The dipole moment μ_y of β-alanine from density matrices under an energy cap

β-Alanine, C₃H₇NO₂, has the SMILES NCCC(=O)O, whose order numbers its heavy atoms. The conformer taken has these (x, y, z) in Å: N1 (0.10, 0.14, 2.19), C2 (0.04, −0.53, 0.89), C3 (0.03, 0.51, −0.22), C4 (0.06, −0.10, −1.60), O5 (0.09, −1.29, −1.86), O6 (0.04, 0.85, −2.57), H on N1 (−0.79, 0.60, 2.38), H on N1 (0.21, −0.55, 2.93), H on C2 (−0.82, −1.21, 0.76), H on C2 (0.94, −1.15, 0.79), H on C3 (0.89, 1.18, −0.12), H on C3 (−0.85, 1.16, −0.15), H on O6 (0.06, 0.37, −3.42). Ĥ is the Coulomb Hamiltonian of 8 electrons (40 more are frozen) in 8 orbitals: 21a² 22a² 23a² 24a² of Hartree–Fock (RHF) in cc-pVDZ, and the lowest 4 of the 13 virtual combinations closest to the STO-3G space. Its rounded integrals define a finite-basis problem, not the continuum one. Energies are in mEh, with totals counted from E(RHF) = −321.897 Eh. The Fock levels are 21a −498 (44% on H), 22a −475 (57% on O5), 23a −448 (70% on O5), 24a −397 (76% on N1), 25a 251 (61% on C4), 26a 484 (39% on H), 27a 547 (42% on H) and 28a 552 (54% on H). Percentages are uncertified weights of orbitals on atoms (all H together) and, below, of vectors in excitations i → a of the RHF determinant (only the largest are listed).

ψ is the lowest of 1764 ¹A states (in C₁), and A is the dipole moment μ_y, Σqy over all charges q, about the centre of nuclear charge (in D). Operators are projected on these states. Enclose ⟨A⟩ in ψ by semidefinite programs over the 1108 elements of the one- and two-electron density matrices, given the electron number N, the spin S and an upper bound U on the energy. Bounds are rounded outwards. Widths are taken from the printed bounds; other table entries, intermediate steps and diagnostics use unrounded values.

The one-electron matrix of A has the rounded eigenvalues −2.29, −2.1, −1.03, −0.82, −0.16, 2.37, 3.19, 4.39, and the frozen electrons add −8.90. Filling the unrounded ones from either end with 4 pairs gives A₋ = −21.4 ≤ A ≤ A₊ = 10.7. Shell by shell, RHF gives −8.904 (frozen electrons) + 2×0.196 (21a) + 2×1.991 (22a) + 2×3.056 (23a) − 2×0.383 (24a) ≈ 0.82. Every state has ⟨O†O⟩ ≥ 0 for O ~ aa (D), a†a† (Q) and a†a (G), and ⟨O†O + OO†⟩ ≥ 0 for aaa (T1). For O ~ a†a that keep its spin and spatial symmetry, the eigenstate ψ also obeys 28 Brillouin equations ⟨[Ĥ, O]⟩ = 0 (B) and, being the lowest, stability, ⟨[O†, [Ĥ, O]]⟩ ≥ 0 (St). So ⟨A⟩ lies between the extremes of A over all density matrices that pass these tests and have ⟨Ĥ⟩ ≤ U; no gap is needed. With U = −15.70, from full CI, verified dual solutions give these intervals, whose widths are in units of 0.163, the distance from RHF's 0.817 to the uncertified true 0.654:
conditions | largest block | seconds | energy ≥ | ⟨A⟩ | width
D and occupations ≤ 2 | 36 | 1.6 | −3061 | [−17.8, 10.7] | 170
DQ | 36 | 2.1 | −30 | [−1.0, 2.0] | 18
DQG | 64 | 4.2 | −16.28 | [0.36, 0.94] | 3.6
DQG + B | 64 | 4.1 | −16.28 | [0.610, 0.693] | 0.51
DQG + T1 | 168 | 12 | −15.89 | [0.49, 0.82] | 2.0
DQG + T1 + B | 168 | 12 | −15.89 | [0.629, 0.676] | 0.29

B removes 86% of the DQG width. It cannot raise the energy bound, since the relaxed set is closed under orbital rotations. T1 takes the distance from that bound to U from 0.58 to 0.19, for which a square-root law predicts a width of 0.58×√(0.19/0.58) ≈ 0.33; it is 0.33. Keeping occupations between 0 and 2, DQG + B gives [0.58, 0.71] without D, [0.58, 0.71] without Q and [−0.06, 0.77] without G.

On states of this N and S, with the squares O†O sorted by O's spin, the DQG certificates read, with rounded multipliers, A − 0.36 ⪰ 0.250(U − Ĥ) + squares, whose mean in ψ includes 64% from singlet G, 15% from triplet G and 7.0% from singlet D; and 0.94 − A ⪰ 0.250(U − Ĥ) + squares, whose mean in ψ includes 62% from singlet G, 16% from triplet G and 7.1% from singlet Q. DQG's extreme one-electron density matrices (uncertified) differ most in:
element | of A | at the minimum | in ψ | at the maximum
22a–25a | 2.81 | −0.053 | −0.020 | 0.014
21a–28a | 1.53 | −0.015 | −0.001 | 0.013
24a–28a | 1.15 | −0.013 | −3×10⁻⁵ | 0.012
21a–27a | 0.62 | −0.006 | −0.0001 | 0.005
The minimum has |⟨[Ĥ, O]⟩| = 44 for the rotation of 22a into 25a, and a violated doublet T1 condition, led by a(21a) a(22a) a(28a). The maximum has |⟨[Ĥ, O]⟩| = 44 for the rotation of 22a into 25a, and a violated doublet T1 condition, led by a(21a) a(22a) a(28a).

Looser caps give these intervals, beside the extremes over genuine states under the same cap:
cap U | all ¹A states (uncertified) | DQG | DQG + B | DQG + B + St
none | – | [−21.4, 10.7] | [−17.5, 4.4] | [−9.6, 3.0]
0 (RHF) | [−0.8, 2.1] | [−0.9, 2.2] | [0.36, 0.84] | [0.36, 0.84]
−15.6 (CISD) | [0.53, 0.78] | [0.34, 0.97] | [0.606, 0.696] | [0.606, 0.696]
−15.70 (full CI) | [0.619, 0.690] | [0.36, 0.94] | [0.610, 0.693] | [0.610, 0.693]

Under the RHF and CISD caps, DQG + B gives a narrower interval than perfect knowledge of which density matrices belong to states would. With no cap, B and St leave 39% of DQG's interval, and B alone 68%. The RHF value, 0.8174, is first excluded by DQG + B, and DQG + T1 + B proves that correlation in this space lowers ⟨A⟩ by 0.141 to 0.189 D. ⟨A⟩ is positive, as DQG is the first to prove.